Stability against breakup of an exciton on a neutral double donor with hole mass 3 and electron masses 5, 1.5 and 1 in a plane

Five point charges move in a continuous plane, with H = Σ pᵢ²/2mᵢ + Σᵢ<ⱼ qᵢqⱼ/rᵢⱼ and ħ = 1. Particles 1 to 5 have charges +2, −1, +1, −1, −1 and masses ∞, 5, 3, 1.5, 1. E is the bottom of the spectrum. Labels such as 12 name groups of particles. Is there a bound state, and by how much?

All bounds are rounded outwards (lower ones down, upper ones up), with T and the required −V rounded up. Percentages come from the printed numbers and, except the first trial function's, are rounded down.

By the HVZ theorem the continuum starts at the lowest breakup into two fragments. A trial energy proves binding only against lower bounds on those. A fragment with no attraction counts as 0, and a pair with attraction −g/r and ν = 1/mᵢ + 1/mⱼ has −2g²/ν. Triples are bounded below by a verified local energy (Barta) or by their pairs, and quadruples by a splitting into triples. Upper bounds come from Gaussians or from their own breakups. Rounded outwards:
12: g = 2, ν = 0.2, energy −40
14: g = 2, ν = 2/3, energy −12
15: g = 2, ν = 1, energy −8
23: g = 1, ν = 8/15, energy −3.75
34: g = 1, ν = 1, energy −2
35: g = 1, ν = 4/3, energy −1.5
123: [−40.060, −40.000], not shown to be below its pair 12
124: [−43.681, −43.540], at least 8.8% below its pair 12
125: [−42.296, −42.189], at least 5.4% below its pair 12
134: [−12.024, −12.000], not shown to be below its pair 14
135: [−8.014, −8.000], not shown to be below its pair 15
145: [−15.333, −15.163], at least 26% below its pair 14
234: [−3.770, −3.753], at least 0.080% below its pair 23
235: [−3.758, −3.750], not shown to be below its pair 23
345: [−2.050, −2.038], at least 1.9% below its pair 34
1234: [−44.204, −43.603]
1235: [−42.742, −42.305]
1245: [−43.995, −43.557]
1345: [−15.912, −15.261]
2345: [−3.799, −3.753]

The breakups are:
fragments | their charges | energy
124 + 35 | 0, 0 | [−45.181, −45.040]
125 + 34 | 0, 0 | [−44.296, −44.189]
1234 + 5 | +1, −1 | [−44.204, −43.603]
1245 + 3 | −1, +1 | [−43.995, −43.557]
1235 + 4 | +1, −1 | [−42.742, −42.305]
345 + 12 | −1, +1 | [−42.050, −42.038]
123 + 45 | +2, −2 | [−40.060, −40.000]
145 + 23 | 0, 0 | [−19.083, −18.913]
235 + 14 | −1, +1 | [−15.758, −15.750]
1345 + 2 | +1, −1 | [−15.912, −15.261]
134 + 25 | +2, −2 | [−12.024, −12.000]
234 + 15 | −1, +1 | [−11.770, −11.753]
135 + 24 | +2, −2 | [−8.014, −8.000]
2345 + 1 | −2, +2 | [−3.799, −3.753]
245 + 13 | −3, +3 | 0
The lowest is 124 + 35.

A first trial function is exp(−Σ aᵢⱼrᵢⱼ²), with a₁₂ = 160, a₁₄ = 3.8, a₁₅ = 0.042, a₂₃ = 0.037, a₃₄ = 0.011, a₃₅ = 0.86 and the rest zero. Its kinetic energy is Σaν ≈ (160 × 0.2 + 3.8 × 2/3 + 0.042 × 1 + 0.037 × 8/15 + 0.011 × 1 + 0.86 × 4/3) ≈ 35.8. Each ⟨1/r⟩ is √(2π/Ω), where Ω is the pair's resistance in a network of conductances aᵢⱼ: Ω₁₂ = 0.006249, Ω₁₃ = 11.36, Ω₁₄ = 0.2625, Ω₁₅ = 11.44, Ω₂₃ = 11.36, Ω₂₄ = 0.2687, Ω₂₅ = 11.44, Ω₃₄ = 11.56, Ω₃₅ = 1.133, Ω₄₅ = 11.64. The potential energy is −2 × 31.71 + 2 × 0.7437 − 2 × 4.892 − 2 × 0.7411 − 0.7437 + 4.836 + 0.7411 − 0.7372 − 2.355 + 0.7347 ≈ −70.7. The total, about −34.9, is 23% short of −45.181.

Sums of such Gaussians, with every aᵢⱼ locally optimized as a random search adds terms, under a growing cap on their widths, give in ball arithmetic the upper bounds U. Margins are relative, and rounded down.
Gaussians | U | margin below −45.181 | below −45.040 (no proof) | seconds
1 | −35.0 | −22.6% | −22.3% | 0.05
4 | −43.6 | −3.50% | −3.20% | 0.2
12 | −44.7 | −1.07% | −0.755% | 0.7
35 | −45.008 | −0.383% | −0.0711% | 1.4
100 | −45.381 | 0.442% | 0.757% | 3.4
300 | −45.428 | 0.546% | 0.861% | 18

U first passes −45.181 with 100 Gaussians. The system is bound, by at least 0.247. A separate splitting of H into triples gives E ≥ −47.92, so the binding energy is at most 2.88.

In the last trial state (⟨1/r⟩ is rounded so as to raise the energy, and ⟨r⟩ is uncertified):
pairs | qᵢqⱼ | ⟨1/r⟩ | ⟨r⟩ | ⟨r⟩ of the pair alone
12 | −2 | 39.509 | 0.0510 | 0.0500
13 | +2 | 2.1924 | 0.651 | –
14 | −2 | 6.2856 | 0.347 | 0.167
15 | −2 | 3.1021 | 0.664 | 0.250
23 | −1 | 2.2461 | 0.653 | 0.267
24 | +1 | 5.6009 | 0.354 | –
25 | +1 | 2.9528 | 0.667 | –
34 | −1 | 2.9237 | 0.648 | 0.500
35 | −1 | 2.9157 | 0.652 | 0.667
45 | +1 | 2.0854 | 0.781 | –
Its potential energy is thus V ≤ −90.855, and its kinetic energy is found to be T ≤ 195.47/m₂ + 2.1438/m₃ + 5.7164/m₄ + 1.8089/m₅. For other masses the same state, best dilated, gives E ≤ −V²/(4T). That proves binding if it's below each breakup whose fragments don't have opposite charges, since a 1/r tail binds any that do. For a fragment of three or more, lighter particles keep the lower bound, and ones f times as heavy at worst multiply it by f. For example:
change | T | E ≤ | those breakups ≥ | verdict
m₂ × 0.8 | 55.202 | −37.38 | −45.19 (124 + 35) | undecided
m₂ × 1.25 | 37.610 | −54.86 | −56.11 (124 + 35) | undecided
m₃ × 0.8 | 45.608 | −45.24 | −45.10 (124 + 35) | bound
m₃ × 1.25 | 45.286 | −45.56 | −45.26 (124 + 35) | bound
m₄ × 0.8 | 46.382 | −44.49 | −45.19 (124 + 35) | undecided
m₄ × 1.25 | 44.667 | −46.20 | −56.11 (124 + 35) | undecided
m₅ × 0.8 | 45.881 | −44.97 | −44.95 (124 + 35) | bound
m₅ × 1.25 | 45.067 | −45.79 | −54.87 (125 + 34) | undecided
At the original masses it's enough that −V ≥ 90.610 > √(4 × 45.429 × 45.181). The repulsions add up to at most 15.03 and can only raise thresholds, so they could all be 1.6% stronger.